Closed-form bounds for a C₂₂H₁₆ hydrocarbon with four hexagons in the Hubbard model

The molecule is C₂₂H₁₆, with the SMILES C=C1C=CC=CC1=CC1=CC2=CC3=CC=CC=C3C=C2C=C1. Its 22 carbons, numbered in that order, have one π orbital each, and the 25 bonds are 1–2–…–22, 2–7, 9–22, 11–20 and 13–18. The Hamiltonian is H = −t Σ hᵢⱼ + U Σ nᵢ↑nᵢ↓, where hᵢⱼ = Σσ (c†ᵢσ cⱼσ + h.c.) hops along a bond. Here t = 1 and U = 3, so energies are in units of t.

We bracket E₀, the lowest energy of this finite lattice model with 22 π electrons, from the bond graph and its spectrum. Working figures are rounded, while bounds come from interval arithmetic.

Bounds are rounded outwards (lower ones down, upper ones up), and working figures to the nearest. Gaps and percentages come from the printed bounds, and a percentage after “at least” is rounded down.

The graph is bipartite, with the 11 atoms 1, 3, 5, 7, 9, 11, 13, 15, 17, 19 and 21 on one sublattice and 11 on the other, so by Lieb's theorem the ground state has spin 0. Its adjacency matrix A has no zero eigenvalues, and the eigenvalues are ±x, where y = x² solves y¹¹ − 25y¹⁰ + 265y⁹ − … − 16 = 0. So x = 2.4384, 2.2467, 2.0261, 1.5979, 1.4142, 1.2752, 1.2036, 1 (twice), 0.4748 and 0.2188. Dropping the repulsion gives E₀ ≥ −2Σx ≥ −29.792.

At half filling the repulsion equals 1.5Σ(nᵢ − 1)². Shared equally among each atom's bonds, it leaves 25 dimers, whose lowest states are singlets at w/2 − √(w²/4 + 4), with w the mean of 3/degree over the two ends.

degrees | bonds | w | energy ≥
1 and 3 | 1 | 2 | −1.2361
2 and 2 | 7 | 3/2 | −1.3861
2 and 3 | 14 | 5/4 | −1.4704
3 and 3 | 3 | 1 | −1.5616

These add up to −36.2092, worse than dropping the repulsion. Give each atom all of its repulsion and half of each hop. Its d neighbours act as one orbital with hopping √d/2, so that star's lowest energy is 0.75 − √(0.5625 + d). With one of degree 1, 14 of degree 2 and seven of degree 3, E₀ ≥ −0.5000 − 14×0.8508 − 7×1.1375 = −20.3737.

Langer and Mattis's bound splits H − 16.5 by spin, into two copies of Tσ + 0.75Σsᵢ(nᵢσ − ½), where Tσ is one spin's hopping and sᵢ = 2nᵢ,−σ − 1 = ±1 is conserved. With s the diagonal matrix of those signs, each is at least −½tr√(A² + 0.5625 − 0.75(As + sA)). Changing sign on one sublattice reverses only the last term, so by concavity it can be dropped:
E₀ ≥ 16.5 − tr√(A² + 0.5625) ≈ 16.5 − 2(2.5511 + 2.3686 + 2.1605 + 1.7652 + 1.6008 + 1.4794 + 1.4182 + 2×1.2500 + 0.8877 + 0.7813) = −18.5256, and the certified bound is E₀ ≥ −18.526.

For upper bounds, let the two spins fill the negative levels of −A with opposite staggered potentials ±Δ. At Δ = 0.9, with ω = √(x² + Δ²), each eigenvalue ±x contributes −x²/ω to the hopping energy and Δ/ω to the total staggered moment.

x | eigenvalues | ω | x²/ω | Δ/ω
2.4384 | 2 | 2.5992 | 2.2875 | 0.3463
2.2467 | 2 | 2.4203 | 2.0856 | 0.3719
2.0261 | 2 | 2.2170 | 1.8516 | 0.4060
1.5979 | 2 | 1.8339 | 1.3923 | 0.4908
1.4142 | 2 | 1.6763 | 1.1931 | 0.5369
1.2752 | 2 | 1.5608 | 1.0419 | 0.5766
1.2036 | 2 | 1.5029 | 0.9639 | 0.5988
1.0000 | 4 | 1.3454 | 0.7433 | 0.6689
0.4748 | 2 | 1.0176 | 0.2215 | 0.8844
0.2188 | 2 | 0.9262 | 0.0517 | 0.9717

The hopping energy is −25.1514, and the moment per atom is m = 0.59284. Each atom's double occupancy is (1 − mᵢ²)/4, and uneven moments only lower the total, so this spin-density wave's repulsion is at most 16.5(1 − m²) ≈ 10.7009, and E₀ ≤ −14.450. A self-consistent unrestricted determinant reaches −14.541, with |n↑ − n↓| = 0.81 (1), 0.67 (8), 0.63 (10, 12, 19), 0.61 (3), 0.60 (6, 14, 17, 21, 22), 0.58 (4, 5), 0.57 (15, 16), 0.50 (7), 0.49 (2), 0.48 (9), 0.47 (11, 20) and 0.46 (13, 18) on the atoms in brackets.

The free determinant Φ can also be mixed with Σ(nᵢ↑ − ½)(nᵢ↓ − ½)Φ. Φ's bond orders pᵢⱼ = (sign A)ᵢⱼ run from 0.410 on 2–7 to 0.767 on 3–4. Before rounding, they have Σp⁴ = 3.9065 over all pairs and Σp³ = 5.7793 over bonds. By Wick's theorem the new state has norm² v = (22 + 2×3.9065)/16 = 1.8633, and lies (29.7914 + 2×5.7793)/(4v) = 5.5480 above Φ. This two-state mixture has about −13.2914 + 2.7740 − √(2.7740² + 9v), and gives E₀ ≤ −15.463.

A product of singlets puts the six-electron ground state on the hexagons {2, 3, 4, 5, 6, 7}, {9, 10, 11, 20, 21, 22} and {13, 14, 15, 16, 17, 18} (at most −4.4333 each), and leaves one electron on each of atoms 1, 8, 12 and 19. The other seven bonds average to zero, so E₀ ≤ −13.299.

With the two-state mixture, −18.526 ≤ E₀ ≤ −15.463, a gap of 20% of that state's binding energy from separate atoms. A matrix-product state of bond dimension 200 reaches −16.780, so at least 42% of that gap is on the upper side. The ground state is also a trial state at any other U′, with energy E₀ + (U′ − 3)D, where D = Σ⟨nᵢ↑nᵢ↓⟩. Langer and Mattis's bound is −25.032 at U′ = 1 and −12.191 at U′ = 6.5, so (−12.191 + 16.780)/3.5 ≤ D ≤ (−16.780 + 25.032)/2. The mean double occupancy D/22 therefore lies between 0.059 and 0.188.